Proving Temple's hypothesis for ¹Σg⁺ and ³Σu⁺ in two electrons on four charges 1/3 (line with spacings R, 2R and R, R = 5 bohr)

Two electrons move in the continuum around fixed point charges: X(1), X(2), X(3) and X(4) lie on a line in that order, with spacings R, 2R and R, where R = 5. In atomic units Ĥ = h₁ + h₂ + 1/r₁₂, with h = −∇²/2 − (1/3)/r_X(1) − (1/3)/r_X(2) − (1/3)/r_X(3) − (1/3)/r_X(4). Energies omit the Coulomb energy among the centres, 2·(1/9)/5 + (1/9)/10 + 2·(1/9)/15 + (1/9)/20 ≈ 0.076. The point group is D∞h, of whose rotations about the z axis only multiples of 45° are used to sort the states. In each of the sectors ¹Σg⁺ (totally symmetric) and ³Σu⁺ (transforming like z), the levels are E₀ ≤ E₁ ≤ …, with each multiplet counted once. How much repulsion must a bound on E₁ keep for Temple's inequality to bound E₀?

Bounds are rounded outwards (lower ones and ρ down, upper ones up). Gaps and widths come from the printed numbers, and the gaps are rounded up.

For a normalized ψ of K symmetrized correlated Gaussians, λ = ⟨Ĥ⟩ is an upper bound and r = (Ĥ − λ)ψ is the residual. If λ < ρ ≤ E₁, then (Ĥ − E₀)(Ĥ − ρ) ≥ 0, which gives Temple's E₀ ≥ λ − ‖r‖²/(ρ − λ). Even with half its kinetic energy, h is certified to stay above −0.28. So with T the electrons' kinetic energy and any s > 0, Ĥ + c ≥ (T + s)/2 for c = 0.56 + s/2. Dividing the product by Ĥ + c discounts the residual's short wavelengths, and gives the weighted bound E₀ ≥ λ − μ(ρ + c)/(ρ − λ) for a certified μ ≥ 2⟨r|(T + s)⁻¹|r⟩. Both norms are rounded up far enough to cover the rounding of λ.

The states of h below −0.0475 are counted by the eigenvalues above 1 of its Birman–Schwinger kernel. Expanding that in 1540 Sturmians, with a bound on the rest, shows that eigenvalue number 24 is at most 0.984, so there are only 23: 5×σg + 4×σu + 3×πu + 2×πg + δg + δu. Gaussian orbitals |i⟩ approximate those, and σg + πu + πg + σu more allow for correlation. Bounds on their residuals prove h ≥ Σ eᵢ|i⟩⟨i| − 0.0475(1 − P), where P projects on all 29. These are the main ones used below, with their radius about the centre of charge, their mean inverse distance from each kind of centre (which shows where they sit) and their e:

orbital | √⟨r²⟩ | ⟨1/r_X(1)⟩ | ⟨1/r_X(2)⟩ | e
1σg | 7.51 | 0.16 | 0.22 | −0.1839
1σu | 8.25 | 0.18 | 0.21 | −0.1776
2σg | 9.10 | 0.17 | 0.15 | −0.1277
2σu | 10.4 | 0.17 | 0.17 | −0.1071
3σg | 12 | 0.08 | 0.12 | −0.0840
3σu | 15 | 0.10 | 0.09 | −0.0694
4σg | 16 | 0.08 | 0.09 | −0.0619
4σu | 20 | 0.07 | 0.08 | −0.0520

Without repulsion a configuration has its bare energy, the sum of its e. A state with an electron outside P is only known to lie above −0.1839 − 0.0475 = −0.2314, a ceiling on every bound from these orbitals. Bazley's projection restores part of the repulsion: by Cauchy–Schwarz, 1/r₁₂ is at least the operator that is (Q r₁₂ Q)⁻¹ on a set Q of configurations and 0 elsewhere, so that replacement lowers every level. A bound is set either by an eigenvalue of the matrix inside Q or by something left outside. Q starts from the lowest two configurations. Each later step adds the lowest one outside if that holds the bound down, and otherwise the one that gains most at that step. The first few give a certificate: with their bare energies D on a diagonal and a rounded matrix M ≥ Q r₁₂ Q, completing squares in D + M⁻¹ − x leaves as many negative ones as there are eigenvalues below x. That is done with the exact M⁻¹ and shown rounded, without terms under 0.0005, and rounding M and x can leave it a little below the table's row for the same configurations. The conclusions use each table's last row, and not these short certificates. Each table also shows how far below λ the two bounds on E₀ fall with that ρ, rounded up.

¹Σg⁺ has 6·7/2 (σg⊗σg) + 5·6/2 (σu⊗σu) + 4·5/2 (πu⊗πu) + 3·4/2 (πg⊗πg) + 1·2/2 (δg⊗δg) + 1·2/2 (δu⊗δu) = 54 configurations. With K = 256 (85 s), λ = −0.290633358, ‖r‖² = 9.11×10⁻⁵, s = 0.1, c = 0.61 and μ = 4.00×10⁻⁸.

added to Q | its bare energy | ρ set by | ρ | ρ − λ | Temple gap | weighted gap
nothing |  | (1σu)² | −0.356 | −0.065366642 | no bound | no bound
(1σg)² | −0.1839 − 0.1839 = −0.3678 | 1σg 2σg | −0.312 | −0.021366642 | no bound | no bound
(1σu)² | −0.1776 − 0.1776 = −0.3552 | Q's matrix | −0.290 | 0.000633358 | 0.144 | 0.000020210
1σg 2σg | −0.1839 − 0.1277 = −0.3116 | 1σu 2σu | −0.285 | 0.005633358 | 0.0162 | 0.000002308
1σu 2σu | −0.1776 − 0.1071 = −0.2847 | 1σg 3σg | −0.268 | 0.022633358 | 0.00403 | 0.000000605
1σg 3σg | −0.1839 − 0.0840 = −0.2679 | (2σg)² | −0.256 | 0.034633358 | 0.00264 | 0.000000409
(2σg)² | −0.1277 − 0.1277 = −0.2554 | 1σu 3σu | −0.247 | 0.043633358 | 0.00209 | 0.000000333
all 54 |  | ceiling | −0.232 | 0.058633358 | 0.00156 | 0.000000258

In this order it takes two configurations to lift ρ above λ. For the first three, with x = −0.202:

rows of M | rows of M⁻¹, to four decimals | diagonal of D + M⁻¹ − x
9.38  −4.22  1.84 | 0.1320  0.0523  −0.0096 | −0.0338
−4.22  10.14  −2.82 | 0.0523  0.1278  0.0267 | −0.0254
1.84  −2.82  9.91 | −0.0096  0.0267  0.1103 | 0.0007

The quadratic form is about −0.0338(v₁ − 1.547v₂ + 0.285v₃)² + 0.0554(v₂ + 0.212v₃)² + 0.0009v₃². Outside Q nothing is below 1σu 2σu at −0.2847, so E₁ ≥ −0.2847.

³Σu⁺ has 6·5 (σg⊗σu) + 4·3 (πu⊗πg) + 1·1 (δg⊗δu) = 43 configurations. With K = 256 (88 s), λ = −0.290575186, ‖r‖² = 9.14×10⁻⁵, s = 0.1, c = 0.61 and μ = 4.33×10⁻⁸.

added to Q | its bare energy | ρ set by | ρ | ρ − λ | Temple gap | weighted gap
nothing |  | 1σu 2σg | −0.306 | −0.015424814 | no bound | no bound
1σg 1σu | −0.1839 − 0.1776 = −0.3615 | 1σg 2σu | −0.291 | −0.000424814 | no bound | no bound
1σu 2σg | −0.1776 − 0.1277 = −0.3053 | Q's matrix | −0.291 | −0.000424814 | no bound | no bound
1σg 2σu | −0.1839 − 0.1071 = −0.2910 | 1σu 3σg | −0.262 | 0.028575186 | 0.00320 | 0.000000528
1σu 3σg | −0.1776 − 0.0840 = −0.2616 | 1σg 3σu | −0.254 | 0.036575186 | 0.00250 | 0.000000422
1σg 3σu | −0.1839 − 0.0694 = −0.2533 | 1σu 4σg | −0.240 | 0.050575186 | 0.00181 | 0.000000317
1σu 4σg | −0.1776 − 0.0619 = −0.2395 | 1σg 4σu | −0.236 | 0.054575186 | 0.00168 | 0.000000297
all 43 |  | ceiling | −0.232 | 0.058575186 | 0.00157 | 0.000000280

In this order it takes three configurations to lift ρ above λ. For the first three, with x = −0.224:

rows of M | rows of M⁻¹, to four decimals | diagonal of D + M⁻¹ − x
14.02  −3.10  2.03 | 0.0764  0.0174  −0.0083 | −0.0611
−3.10  11.98  −3.41 | 0.0174  0.0951  0.0249 | 0.0138
2.03  −3.41  11.59 | −0.0083  0.0249  0.0951 | 0.0281

The quadratic form is about −0.0611(v₁ − 0.285v₂ + 0.135v₃)² + 0.0292(v₃ + 0.774v₂)² + 0.0013v₂². Outside Q nothing is below 1σu 3σg at −0.2616, so E₁ ≥ −0.2616.

Below, E₀ is enclosed by λ and the smallest gap. Separate Ritz calculations bound E₁ from above. The width of E₀'s enclosure is given relative to the ionization energy (the ion's ground energy, from a separate trial function, less this level's upper bound: −0.184 + 0.290 = 0.106 for ¹Σg⁺, −0.184 + 0.290 = 0.106 for ³Σu⁺).

sector | leading configurations of E₀ → E₁ (uncertified) | E₀ | width | E₁ | E₁ − E₀
¹Σg⁺ | (1σg)² (45%) → not identified | [−0.290633616, −0.290633358] | 0.00024% | [−0.232, −0.224] | [0.058, 0.067]
³Σu⁺ | 1σg 1σu (91%) → not identified | [−0.290575466, −0.290575186] | 0.00026% | [−0.232, −0.223] | [0.058, 0.068]

The lowest triplet is ³Σu⁺, as the same methods give ³Σg⁺ ≥ −0.2334 and at least −0.2314 in every other sector.